An electron outside a charged metal sphere

The sphere has radius a = 7 and charge 1, and the electron has ℓ = 8. At height z, with the centrifugal term included, v = 0.25/z − 0.25/(z + 14) − 39.5/(z + 7)² + 1/(z + 7). In atomic units H = −½ d²/dz² + V on the continuum z > 0, with a hard wall at 0 and V = −v. Enclose E, the second level.

Bounds are rounded outwards (lower ones down, upper ones up). Gaps come from the printed numbers.

Near 0, v ≈ 0.25/z − 267/392, and far out v ≈ 1/(z + 7) − 36/(z + 7)² + 171.5/(z + 7)⁴.

Some values, each from the unrounded v:
z | z·v | V
3 | −0.679 | 0.226
10 | −0.633 | 0.0633
30 | 0.0248 | −8.25e-4
50 | 0.324 | −0.00648
80 | 0.539 | −0.00674
100 | 0.620 | −0.00620
200 | 0.798 | −0.00399
300 | 0.863 | −0.00288
500 | 0.916 | −0.00183

Temple's E ≥ ⟨H⟩ − variance/(ρ − ⟨H⟩) needs a floor ρ under all but two levels. Counting nodes in a staircase below V gives ρ = −0.004263.

Lehmann's and Ritz's bounds from z (1 + (α − 0.25)z)exp(−αz), with a geometric sequence of α chosen afresh in each row. The moments (uncertified) are Ritz's, and the variance is that of the mixture with the highest Temple bound. Gaps are relative to the binding at the best upper bound.
functions | first α | ratio | ⟨z⟩ | ⟨v⟩ | variance | lower | upper | gap/binding | seconds, given the α
2 | 0.02 | 1.3 | 181 | 0.00410 | – | no bound | −0.003928 | – | 0.1
3 | 0.033 | 1.2 | 141 | 0.00498 | 6.6e-7 | −0.0060 | −0.0046 | 0.28 | 0.02
4 | 0.04 | 1.2 | 128 | 0.00527 | 5.4e-7 | −0.00574 | −0.00482 | 0.18 | 0.03
6 | 0.05 | 1.2 | 114 | 0.00559 | 4.7e-8 | −0.005030 | −0.004969 | 0.012 | 0.04
9 | 0.06 | 1.2 | 108 | 0.00575 | 2.6e-9 | −0.0050068 | −0.0050032 | 7.2e-4 | 0.06
13 | 0.04 | 1.2 | 107 | 0.00577 | 4.3e-11 | −0.005004635 | −0.005004580 | 1.1e-5 | 0.07
18 | 0.02 | 1.2 | 107 | 0.00577 | 1.0e-11 | −0.005004598 | −0.005004584 | 2.8e-6 | 0.08

So −0.005004598 ≤ E ≤ −0.005004584. Half of the variance comes from z < 99 with three functions, and from z < 160 with 18. The state is bound by about 136 meV, 5.7 nm above the wall on average.

Varying a:
a | lower | upper
2.45 | −0.0050004 | −0.0050001
4.9 | −0.0050017 | −0.0050015
7 | −0.0050046 | −0.0050045
9.8 | −0.0050130 | −0.0050129
19.6 | −0.0051513 | −0.0051512